Delsarte–Yudin bounds for 21 pure states on ℂP³ with the double-Gaussian potential exp(−2.5r²) − 0.5 exp(−7.5r²)

N = 21 pure states of a system with 4 levels act as classical particles. Unit vectors x and y have the distance r = √(1 − |⟨x,y⟩|²). The energy E sums exp(−2.5r²) − 0.5 exp(−7.5r²) over all 210 pairs, and E₀ is its minimum. Particles may coincide.

Bounds are rounded outwards (lower ones down, upper ones up). Gaps and the slack on the trial come from the printed bounds.

Write exp(−2.5r²) − 0.5 exp(−7.5r²) as f(t), with t = |⟨x,y⟩|². The zonal polynomials of ℂP³ are P₁ = (4t − 1)/3, P₂ = (15t² − 10t + 1)/6, P₃ = (56t³ − 63t² + 18t − 1)/10, P₄ = (210t⁴ − 336t³ + 168t² − 28t + 1)/15, P₅ = (792t⁵ − 1650t⁴ + 1200t³ − 360t² + 40t − 1)/21, … By the addition theorem, each structure factor S_k = 1 + (2/21) Σ_pairs P_k(t) is a sum of squares. For h = Σ c_k P_k,
E = 220.5 c₀ − 10.5 h(1) + Σ_pairs (f − h) + 10.5 Σ_(k≥1) c_k S_k,
so E₀ ≥ 220.5 c₀ − 10.5 h(1) if h ≤ f and c₁, c₂, … ≥ 0. Numerically f = 0.168 + 0.342 P₁ + 0.173 P₂ − 0.0204 P₃ − 0.0729 P₄ − 0.0521 P₅ − 0.0248 P₆ + … The negative P₃ term rules out h = f.

Linear programs find h, and interval arithmetic proves h ≤ f. The dual optimum (uncertified) gives a particle w partners at each contact point t, and its first negative S_k shows the least degree worth trying next.
degree | t (w) with w ≥ 0.01 | f(t) | lower bound | next S_k ≤ −0.002 (k ≤ 14) | seconds
1 | 0.213 (20) | 0.138 | 29.036 | S₂ = −0.49 | 0.02
2 | 0.2 (19.7), 1 (0.31) | 0.134, 0.5 | 29.360 | – | 0.02

The best of 300 descents puts the particles on 16 sites, to within r = 0.02: 5 sites holding 2 and 11 sites holding 1. Between sites t runs from 0.102 to 0.285. Its S_k start 0.014, 0.32, 2.4, 1.2, 1.4, 1.7. Its verified energy gives 29.360 ≤ E₀ ≤ 29.673. Random positions average 35.324, so the correlation energy (the amount that the upper bound saves) is 5.651. Relative to the correlation energy, the gap is 11% at degree 1 and 5.5% at 2.

A short certificate is exactly
h = 0.1569 + 0.279 P₁ + 0.064 P₂,
with h ≤ f proved on 8 subintervals. It has h(1) = 0.4999 against f(1) = 0.5, so E₀ ≥ 29.347. Its slack on the trial is 0.326. From unrounded values, the S_k supply 77.9% of that, including S₁ (12.5%) and S₂ (65.4%). The table shares out the rest, assigning the trial's pairs to the nearest local minimum of f − h.
t | P₁, P₂ | f | h | pairs | share of slack
0.201 | −0.065, −0.067 | 0.1344 | 0.1344 | 205 | 21.9%
1 | 1, 1 | 0.5000 | 0.4999 | 5 | 0.2%

The same h gives E₀ ≥ 0.07845N² − 0.24995N for every N.
N | lower | trial's sites × occupancy | upper
19 | 23.571 | 2×2 + 15×1 | 23.814
20 | 26.381 | 2×2 + 16×1 | 26.688
21 | 29.347 | 5×2 + 11×1 | 29.673
22 | 32.470 | 5×2 + 12×1 | 32.834
23 | 35.751 | 5×2 + 13×1 | 36.163

Must particles come close? If all pairs have r ≥ r₀, h ≤ f is only needed there, and degree 14 gives E ≥ 29.418 for r₀ = 0.1, E ≥ 29.570 for r₀ = 0.2 and E ≥ 29.754 for r₀ = 0.3. The last exceeds the upper bound, so every ground state has a pair with r < 0.3.